The fourth heavy-hole miniband of a Ge/SiGe superlattice with ten layers in 29.7 nm

At zero in-plane momentum, a heavy hole's envelope u(z) has H = −(d/dz) p (d/dz) + V, with p = (38.1/m) meV nm² for a relative mass m. These model layers repeat without end:

layer | material | d (nm) | V (meV) | m
1 | Si0.3Ge0.7 | 2 | 210 | 0.22
2 | Ge | 5 | 0 | 0.2
3 | Si0.3Ge0.7 | 1 | 210 | 0.22
4 | Ge | 4 | 0 | 0.2
5 | Si0.3Ge0.7 | 2 | 210 | 0.22
6 | Ge | 5 | 0 | 0.2
7 | Si0.3Ge0.7 | 1.5 | 210 | 0.22
8 | Ge | 4 | 0 | 0.2
9 | Si0.3Ge0.7 | 1.2 | 210 | 0.22
10 | Ge | 4 | 0 | 0.2

Enclose miniband 4 for all Bloch vectors, in meV.

All bounds are rounded outwards (lower ones down, upper ones up). Widths, gaps and percentages come from the printed bounds.

A free (Neumann) cut lets u jump, so it can only lower the levels. A hard (Dirichlet) one forces u = 0, and can only raise them. Neither leaves any dependence on the Bloch vector. Cutting all ten interfaces leaves boxes with levels V + p(jπ/d)², from j = 0 if free and j = 1 if hard. Here p ≈ 173.2, 190.5, 173.2, 190.5, 173.2, 190.5, 173.2, 190.5, 173.2, 190.5 and pπ²/d² ≈ 427, 75.2, 1709, 118, 427, 75.2, 760, 118, 1187, 118. Rounded outwards, the free levels start 0, 0, 0, 0, 0 and the hard ones 76, 76, 118, 118, 118.

Cutting through the middles of layers 1, 3, 5, 7 and 9 leaves five wells.

between layers | lowest free levels ≥ | lowest hard levels ≤
1 and 3 | 28.3, 117.0 | 47.4, 188.7
3 and 5 | 37.0, 153.5 | 66.9, 265.8
5 and 7 | 31.2, 121.1 | 44.8, 178.4
7 and 9 | 36.8, 151.9 | 68.1
9 and 1 | 38.8 | 64.9, 258.2

Sorted, these put miniband 4 in [37.0, 66.9] and miniband 5 above 38.8, which doesn't separate them.

Each level is certified by a count. A layer's solution with end values u and w gives ⟨H − E⟩ = a(u² + w²) − 2buw, where q = √(|E − V|/p), a = pq cot qd and b = pq/sin qd (hyperbolic if E < V). Adding these forms gives an exact Schur complement, a cyclic matrix in which neighbouring interfaces couple by −b (the last by +b if u is antiperiodic). So the levels below E number Σ ⌊qd/π⌋, over layers with E > V, plus that matrix's negative pivots (Wittrick–Williams).

By Floquet theory the bottom of miniband 4 is the fourth antiperiodic level. At E = 53.4, with p and q unrounded in the later columns:

layer | E − V | q | qd | a | b
1 | −156.6 | 0.9509 | 1.902 | 172.19 | 50.29
2 | 53.4 | 0.5294 | 2.647 | −187.13 | 212.58
3 | −156.6 | 0.9509 | 0.951 | 222.48 | 149.60
4 | 53.4 | 0.5294 | 2.118 | −61.42 | 118.09
5 | −156.6 | 0.9509 | 1.902 | 172.19 | 50.29
6 | 53.4 | 0.5294 | 2.647 | −187.13 | 212.58
7 | −156.6 | 0.9509 | 1.426 | 184.84 | 83.95
8 | 53.4 | 0.5294 | 2.118 | −61.42 | 118.09
9 | −156.6 | 0.9509 | 1.141 | 202.12 | 117.18
10 | 53.4 | 0.5294 | 2.118 | −61.42 | 118.09

From the interface before layer 1, the diagonal is 110.77, −14.94, 35.35, 161.06, 110.77, −14.94, −2.29, 123.42, 140.70, 140.70 and the corner entry 118.09. These rounded entries have pivots 111, −37.8, 1232, 143, 13.2, −207, 216, 90.8, −12.9, 168, of the same signs as the exact ones, so the count is 0 + 3 = 3 and the bottom is above 53.4.

The top of miniband 4 is the fourth periodic level. At E = 54.9:

layer | E − V | q | qd | a | b
1 | −155.1 | 0.9464 | 1.893 | 171.50 | 50.53
2 | 54.9 | 0.5368 | 2.684 | −207.75 | 231.56
3 | −155.1 | 0.9464 | 0.946 | 222.04 | 149.80
4 | 54.9 | 0.5368 | 2.147 | −66.50 | 121.98
5 | −155.1 | 0.9464 | 1.893 | 171.50 | 50.53
6 | 54.9 | 0.5368 | 2.684 | −207.75 | 231.56
7 | −155.1 | 0.9464 | 1.420 | 184.25 | 84.19
8 | 54.9 | 0.5368 | 2.147 | −66.50 | 121.98
9 | −155.1 | 0.9464 | 1.136 | 201.60 | 117.40
10 | 54.9 | 0.5368 | 2.147 | −66.50 | 121.98

From the interface before layer 1, the diagonal is 105.00, −36.25, 14.29, 155.54, 105.00, −36.25, −23.50, 117.75, 135.10, 135.10 and the corner entry −121.98. These rounded entries have pivots 105, −60.6, 900, 131, −8.9, 250, −238, 147, 34.2, −43.1, of the same signs as the exact ones, so the count is 0 + 4 = 4 and the top is below 54.9.

Bisecting on the same count gives the levels for each choice of cut:

cut at | bottom ≥ | top ≤ | excess over the last row's width | time
every interface | 0 | 118 | 8772% | –
every barrier | 37.0 | 66.9 | 2148% | 0.9 s
middle of layer 1 only | 53.28 | 55.55 | 71% | 0.2 s on average
middle of layer 2 only | 44.4 | 59.8 | 1058% | –
middle of layer 3 only | 44.0 | 59.8 | 1088% | –
middle of layer 4 only | 51.84 | 60.09 | 520% | –
middle of layer 5 only | 50.67 | 57.05 | 380% | –
middle of layer 6 only | 44.5 | 59.4 | 1020% | –
middle of layer 7 only | 53.18 | 54.84 | 25% | –
middle of layer 8 only | 52.09 | 55.24 | 137% | –
middle of layer 9 only | 44.5 | 60.2 | 1080% | –
middle of layer 10 only | 49.81 | 54.87 | 280% | –
no cut | 53.49 | 54.82 | – | 0.1 s

The free cut in layer 3 loses about 9.5 at the bottom. Adding γu² just after it and subtracting γu² just before it changes nothing in the uncut crystal, but makes the bound 50.62 at γ = 140, 53.49 at γ = 270 and 48.85 at γ = 540 meV nm. These γ are chosen from the uncut crystal's edge state, as about half, once and twice its p(du/dz)/u ≈ 271 there.

With no cut, the bottom is also at most 53.50 and the top at least 54.81, so the width lies in [1.31, 1.33]. Miniband 3 ends in [43.83, 43.84], so the gap below lies in [9.65, 9.67]. Miniband 5 starts in [60.12, 60.13], so the gap above lies in [5.30, 5.32].